Critical couplings of the hard sphere with a polarization tail, from Birman–Schwinger traces

In the continuum in three dimensions, H = −∇² − g v(r) (ħ = 1, mass ½), with v(r) = 1/r⁴ outside a hard core at r = 1, where the wavefunction vanishes. Bound states with ℓ = 0 appear at couplings g₁ < g₂ < …. Bound the first two from the sums Tₙ = Σⱼ gⱼ⁻ⁿ, then repeat for ℓ = 1 and for ℓ = 2.

Bounds are rounded outwards (lower ones down, upper ones up). Percentages come from the printed numbers.

At zero energy the decaying radial function is f/r, with f″ = −g v f and f(∞) = 1. It fits the core when the Jost function D(g) = f(1) vanishes. In f = Σ(−g)ⁿfₙ, with f₀ = 1, the step from v fₙ to fₙ₊₁ turns r^(−p) into r^(2−p)/((p − 2)(p − 1)). With D = Σ(−g)ⁿdₙ:

v f₀ = 1/r⁴
f₁ = 1/(6r²)
d₁ = 1/6 ≈ 0.1666667
v f₁ = 1/(6r⁶)
f₂ = 1/(120r⁴)
d₂ = 1/120 ≈ 0.008333333
v f₂ = 1/(120r⁸)
f₃ = 1/(5040r⁶)
d₃ = 1/5040 ≈ 0.0001984127
v f₃ = 1/(5040r¹⁰)
f₄ = 1/(362880r⁸)
d₄ = 1/362880 ≈ 2.755732×10⁻⁶
d₅ = 1/39916800, d₆ = 1/6227020800

Decimals are shown rounded, and later steps use unrounded values. D is the determinant Π(1 − g/gⱼ) of a positive kernel, so T₁ = d₁, T₂ = d₁T₁ − 2d₂, and so on by Newton's identities:

T₂ = 1/36 − 1/60 = 1/90 ≈ 0.01111111
T₃ = 1/540 − 1/720 + 1/1680 = 1/945 ≈ 0.001058201
T₄ = 1/5670 − 1/10800 + 1/30240 − 1/90720 = 1/9450 ≈ 0.0001058201
T₅ ≈ 0.00001068890, T₆ ≈ 1.082202×10⁻⁶

Positivity means Tₙ^(−1/n) < g₁ < Tₙ₋₁/Tₙ. By Bonferroni's inequalities, the first zero of D cut off at order n is a lower bound for odd n and an upper one for even n. A validated node count gives 9.869604 < g₁ < 9.869605, and brackets give each printed bound's relative error, from the middle of that interval.

n | Tₙ^(−1/n) | Tₙ₋₁/Tₙ | zero at order n
1 | 6.00 (39%) | none | 6.00 (39%)
2 | 9.48 (3.9%) | 15.00 (52%) | none
3 | 9.813 (0.57%) | 10.50 (6.4%) | 9.47 (4.0%)
4 | 9.859 (0.11%) | 10.00 (1.3%) | 9.915 (0.46%)
5 | 9.8676 (0.020%) | 9.900 (0.31%) | 9.8668 (0.028%)
6 | 9.86919 (0.0042%) | 9.8770 (0.075%) | 9.86974 (0.0014%)

Four traces also define a 2×2 Ritz problem, (T₁ − gT₂)(T₃ − gT₄) = (T₂ − gT₃)², or g² − 105g + 945 = 0. Its roots G₁ ≈ 9.9412 and G₂ ≈ 95.059 give g₁ ≤ 9.942, 1.8 times closer than T₃/T₄, and g₂ ≤ 95.1. Taking G₂⁻⁴ ≈ 1.22×10⁻⁸ out of T₄ raises that trace's bound from 9.85956 to g₁ ≥ 9.85985, which removes 2.9% of its error. Taking G₁⁻² ≈ 0.010119 out of T₂ gives g₂ ≥ 31.7, which is 20% below the node count's g₂ ≈ 39.478.

For ℓ = 1, the divisor is (p − 2)(p + 1):
v f₀ = 1/r⁴
f₁ = 1/(10r²)
d₁ = 1/10 = 0.1
v f₁ = 1/(10r⁶)
f₂ = 1/(280r⁴)
d₂ = 1/280 ≈ 0.003571429
v f₂ = 1/(280r⁸)
f₃ = 1/(15120r⁶)
d₃ = 1/15120 ≈ 0.00006613757
v f₃ = 1/(15120r¹⁰)
f₄ = 1/(1330560r⁸)
d₄ = 1/1330560 ≈ 7.515633×10⁻⁷
T₂ = 1/100 − 1/140 = 1/350 ≈ 0.002857143
T₃ = 1/3500 − 1/2800 + 1/5040 = 1/7875 ≈ 0.0001269841
T₄ = 1/78750 − 1/98000 + 1/151200 − 1/332640 = 37/6063750 ≈ 6.101835×10⁻⁶
Then g² − 189g + 3465 = 0, so 20.121 ≤ g₁ ≤ 20.58 and, from T₂, 44.9 ≤ g₂ ≤ 169.

For ℓ = 2, the divisor is (p − 2)(p + 3):
v f₀ = 1/r⁴
f₁ = 1/(14r²)
d₁ = 1/14 ≈ 0.07142857
v f₁ = 1/(14r⁶)
f₂ = 1/(504r⁴)
d₂ = 1/504 ≈ 0.001984127
v f₂ = 1/(504r⁸)
f₃ = 1/(33264r⁶)
d₃ = 1/33264 ≈ 0.00003006253
v f₃ = 1/(33264r¹⁰)
f₄ = 1/(3459456r⁸)
d₄ = 1/3459456 ≈ 2.890628×10⁻⁷
T₂ = 1/196 − 1/252 = 1/882 ≈ 0.001133787
T₃ = 1/12348 − 1/7056 + 1/11088 = 1/33957 ≈ 0.00002944901
T₄ = 1/475398 − 1/444528 + 1/465696 − 1/864864 = 47/55621566 ≈ 8.449960×10⁻⁷
Then g² − 297g + 9009 = 0, so 32.98 ≤ g₁ ≤ 34.3 and, from T₃, 59.9 ≤ g₂ ≤ 263.

In these two cases node counts give g₁ ≈ 20.191 and 33.217, and g₂ ≈ 59.680 and 82.719, so g₂/g₁ goes from 4.00 to 2.96 and 2.49. Bargmann's 1/T₁ now falls short of g₁ by 50% and 58%, and T₂^(−1/2) by 7.3% and 11%. These intervals don't order the second ℓ = 0 level and the first ℓ = 2 level, which the node count puts at g ≈ 39.478 and 33.217.